A correlation in the hard-core lattice gas on the CdSO₄ net with two types of bond

The infinite CdSO₄ net has sites A and B in each cell (x,y,z). With a bare letter meaning cell 0, the bonds of type 1 are the translates of A–B and A–B(0,0,−1); those of type 2 are the translates of A–A(0,1,0) and B–B(1,0,0). Each site holds n = 0 or 1 particles. The Boltzmann weight has a factor (1 − nᵢnⱼ) for each bond of type 1, (3/5)^(nᵢnⱼ) for each bond of type 2 and (1/2)^nᵢ for each site. Bound ⟨nᵢnⱼ⟩ on sites A and B(0,−1,0), averaged over the lattice's symmetries, in any periodic Gibbs state.

Bounds are rounded outwards (lower ones down, upper ones up), and the gaps between them come from the printed numbers.

Averaging over lattice symmetries keeps a state Gibbs. In a Gibbs state any finite set of free sites has Boltzmann probabilities given its boundary (the Dobrushin–Lanford–Ruelle equations), but the boundary's distribution is unknown. So any quantity's average lies between its least and greatest conditional mean, and terms that average to zero by symmetry may be added to it first. The tables give these conditional means, with one boundary state for each distinct row of means, and in each ⟨X⟩ is the wanted average. Boundary states that break an exclusion, or leave the free sites no allowed state, cannot occur and are left out.

Let site 0 = A be free, with the boundary 1 = B, 2 = B(0,0,−1), 3 = A(0,1,0), 4 = A(0,−1,0). Take X = (n₁n₃ + n₁n₄ + n₂n₃ + n₂n₄)/4, Y = n₀ and V = (n₁ + n₂)/2. By symmetry ⟨Y⟩ = ⟨V⟩.
boundary | odds 0:1 | X | Y | V | X + (3/4)(Y − V)
0000 | 2:1 | 0 | 1/3 | 0 | 1/4
0001 | 10:3 | 0 | 3/13 | 0 | 0.173
0011 | 50:9 | 0 | 9/59 | 0 | 0.114
0100 | 1:0 | 0 | 0 | 1/2 | −0.375
0101 | 1:0 | 1/4 | 0 | 1/2 | −0.125
0111 | 1:0 | 1/2 | 0 | 1/2 | 0.125
1100 | 1:0 | 0 | 0 | 1 | −0.750
1101 | 1:0 | 1/2 | 0 | 1 | −0.250
1111 | 1:0 | 1 | 0 | 1 | 1/4
X is least at 0000, 0001 and three other rows, so ⟨X⟩ ≥ 0. X + (3/4)(Y − V) is greatest at 0000 and 1111, so ⟨X⟩ ≤ 1/4.

Let sites 0 = B(0,0,−1) and 1 = A be free, with the boundary 2 = A(0,0,−1), 3 = B(1,0,−1), 4 = B(−1,0,−1), 5 = B, 6 = A(0,1,0), 7 = A(0,−1,0). Take X = (n₀n₆ + n₀n₇ + n₁n₃ + n₁n₄)/4, Y = (n₀ + n₁)/2 and V = (n₃ + n₄ + n₆ + n₇)/4. By symmetry ⟨Y⟩ = ⟨V⟩.
boundary | odds 00:01:10 | X | Y | V | X + (2/7)(Y − V)
000000 | 2:1:1 | 0 | 1/4 | 0 | 1/14
000001 | 10:3:5 | 5/72 | 2/9 | 1/4 | 0.062
000011 | 50:9:25 | 25/168 | 17/84 | 1/2 | 0.064
000100 | 2:0:1 | 0 | 1/6 | 0 | 0.048
000101 | 2:0:1 | 1/12 | 1/6 | 1/4 | 0.060
000111 | 2:0:1 | 1/6 | 1/6 | 1/2 | 1/14
001001 | 10:3:3 | 3/32 | 3/16 | 1/2 | 0.004
001011 | 50:9:15 | 39/296 | 6/37 | 3/4 | −0.036
001100 | 10:0:3 | 0 | 3/26 | 1/4 | −0.038
001101 | 10:0:3 | 3/52 | 3/26 | 1/2 | −0.052
001111 | 10:0:3 | 3/26 | 3/26 | 3/4 | −0.066
011011 | 50:9:9 | 9/68 | 9/68 | 1 | −0.116
011100 | 50:0:9 | 0 | 9/118 | 1/2 | −0.121
011101 | 50:0:9 | 9/236 | 9/118 | 3/4 | −0.154
011111 | 50:0:9 | 9/118 | 9/118 | 1 | −0.188
100100 | 1:0:0 | 0 | 0 | 0 | 0
100101 | 1:0:0 | 0 | 0 | 1/4 | −0.071
100111 | 1:0:0 | 0 | 0 | 1/2 | −0.143
101111 | 1:0:0 | 0 | 0 | 3/4 | −0.214
111111 | 1:0:0 | 0 | 0 | 1 | −0.286
X is least at 000000, 000100 and seven other rows, so ⟨X⟩ ≥ 0. X + (2/7)(Y − V) is greatest at 000000 and 000111, so ⟨X⟩ ≤ 1/14.

Using every such identity gives a linear program for the boundary states' probabilities. Each row below adds one set of free sites, which replaces any that it contains. Gaps are relative to |⟨nᵢnⱼ⟩|, which is 0.0423 at the last row's midpoint.
region added | unknowns | ⟨nᵢnⱼ⟩ ≥ | ⟨nᵢnⱼ⟩ ≤ | gap | time
each single site | 9 | 0.000 | 0.250 | 591% | 0.02 s
B(0,0,−1), A | 21 | 0.000 | 0.063 | 149% | 0.02 s
A, A(0,1,0) | 45 | 0.012 | 0.061 | 116% | 0.04 s
B(0,0,−1), A, A(0,1,0) | 192 | 0.034 | 0.056 | 52% | 0.1 s
A, B, A(0,0,1) | 264 | 0.035 | 0.055 | 47% | 0.2 s
B(−1,0,0), A, B, A(0,0,1) | 352 | 0.036 | 0.055 | 45% | 0.2 s
A, B, A(0,1,0), B(0,1,0), A(0,0,1) | 1,632 | 0.0381 | 0.0464 | 20% | 13 s
A, B, A(0,1,0), B(0,1,0), A(0,0,1), A(0,1,1) | 1,064 | 0.0382 | 0.0464 | 19% | 3 s

In row 6, the range is [0.000, 0.100] from one region and its own symmetries alone, [0.028, 0.061] with identities between single sites and [0.035, 0.055] with those between pairs. With the weight (3/5)^(nᵢnⱼ) changed to w^(nᵢnⱼ), row 6 gives [0.031, 0.059] at w = 1/4, [0.033, 0.057] at w = 2/5, [0.038, 0.054] at w = 3/4 and [0.039, 0.053] at w = 5/6.